The electron repulsion of HMgBr from density matrices under an energy cap

HMgBr is linear, in the order H–Mg–Br along z. It has Mg–H = 1.68 Å and Mg–Br = 2.36 Å. Ĥ is the Coulomb Hamiltonian of 10 electrons (38 more are frozen) in 9 orbitals: 10σ² 11σ² 12σ² 5π⁴ of Hartree–Fock (RHF) in cc-pVDZ, and the 4 virtual combinations closest to the ANO-RCC-MB space. Its rounded integrals define a finite-basis problem, not the continuum one. Energies are in mEh, with totals counted from E(RHF) = −2772.645 Eh. The Fock levels are 10σ −965 (88% on Br), 11σ −457 (67% on Br), 12σ −407 (46% on H), 5π −401 (96% on Br), 6π 78 (96% on Mg), 13σ 117 (74% on Mg) and 14σ 417 (63% on Mg). Percentages are uncertified weights of orbitals on atoms and, below, of vectors in excitations i → a of the RHF determinant (only the largest are listed).

ψ is the lowest of 1436 ¹A₁ states (in C₂v), and A is the electron repulsion, Σ1/r_ij over pairs of the 10 active electrons (in Eh). Operators are projected on these states. Enclose ⟨A⟩ in ψ by semidefinite programs over the 570 elements of the one- and two-electron density matrices, given the electron number N, the spin S and an upper bound U on the energy. Bounds are rounded outwards. Widths are taken from the printed bounds; other table entries, intermediate steps and diagnostics use unrounded values.

On the ¹A₁ states, verified factorizations give A₋ = 9.52 ≤ A ≤ A₊ = 16.2. Every state has ⟨O†O⟩ ≥ 0 for O ~ aa (D), a†a† (Q) and a†a (G), and ⟨O†O + OO†⟩ ≥ 0 for aaa (T1) and a†aa (T2). For O ~ a†a that keep its spin and spatial symmetry, the eigenstate ψ also obeys 12 Brillouin equations ⟨[Ĥ, O]⟩ = 0 (B) and, being the lowest, stability, ⟨[O†, [Ĥ, O]]⟩ ≥ 0 (St). So ⟨A⟩ lies between the extremes of A over all density matrices that pass these tests and have ⟨Ĥ⟩ ≤ U; no gap is needed. With U = −22.85, from full CI, verified dual solutions give these intervals, whose widths are in units of 0.0908, the distance from RHF's 13.9596 to the uncertified true 13.8688:
conditions | largest block | seconds | energy ≥ | ⟨A⟩ | width
D and occupations ≤ 2 | 21 | 0.51 | −2895 | [6.23, 14.92] | 96
DQ | 21 | 0.64 | −59 | [11.25, 14.09] | 31
DQG | 33 | 1.6 | −24.8 | [13.74, 13.96] | 2.4
DQG + B | 33 | 1.5 | −24.8 | [13.799, 13.897] | 1.1
DQG + T1 + T2 | 245 | 78 | −22.903 | [13.850, 13.886] | 0.40
DQG + T1 + T2 + B | 245 | 68 | −22.903 | [13.860, 13.876] | 0.18

B removes 55% of the DQG width. It cannot raise the energy bound, since the relaxed set is closed under orbital rotations. T1 and T2 take the distance from that bound to U from 1.95 to 0.053, for which a square-root law predicts a width of 0.22×√(0.053/1.95) ≈ 0.036; it is 0.036. Keeping occupations between 0 and 2, DQG + B gives [13.75, 13.92] without D, [13.72, 13.91] without Q and [11.28, 13.92] without G.

On states of this N and S, with the squares O†O sorted by O's spin, the DQG certificates read, with rounded multipliers, A − 13.74 ⪰ 0.0303(U − Ĥ) + squares, whose mean in ψ includes 73% from singlet G, 11% from triplet G and 7.5% from singlet Q; and 13.96 − A ⪰ 0.0273(U − Ĥ) + squares, whose mean in ψ includes 69% from singlet G, 11% from triplet G and 9.9% from singlet D. DQG's extreme one-electron density matrices (uncertified) differ most in:
element | at the minimum | in ψ | at the maximum
5π–6π | 0.082 | 0.028 | −0.016
12σ–13σ | −0.001 | 0.023 | 0.059
11σ–13σ | 0.063 | 0.032 | 0.011
10σ–13σ | 0.020 | 0.002 | −0.020
The minimum has |⟨[Ĥ, O]⟩| = 38 for the rotation of 5π into 6π, and a violated doublet T2 condition, led by a†(12σ) a(12σ) a(13σ). The maximum has |⟨[Ĥ, O]⟩| = 39 for the rotation of 10σ into 13σ, and a violated doublet T2 condition, led by a†(12σ) a(12σ) a(13σ).

Looser caps give these intervals, beside the extremes over genuine states under the same cap:
cap U | all ¹A₁ states (uncertified) | DQG | DQG + B | DQG + B + St
none | – | [9.45, 16.20] | [9.70, 15.66] | [9.93, 14.47]
0 (RHF) | [13.47, 14.20] | [13.42, 14.21] | [13.61, 13.98] | [13.61, 13.97]
−22.1 (CISD) | [13.80, 13.93] | [13.72, 13.98] | [13.78, 13.91] | [13.78, 13.91]
−22.85 (full CI) | [13.862, 13.876] | [13.74, 13.96] | [13.799, 13.897] | [13.799, 13.897]

Under the RHF cap, DQG + B gives a narrower interval than perfect knowledge of which density matrices belong to states would. With no cap, B and St leave 67% of DQG's interval, and B alone 88%. The RHF value, 13.9596, is first excluded by DQG + B, and DQG + T1 + T2 + B proves that correlation in this space lowers ⟨A⟩ by 0.083 to 0.100 Eh.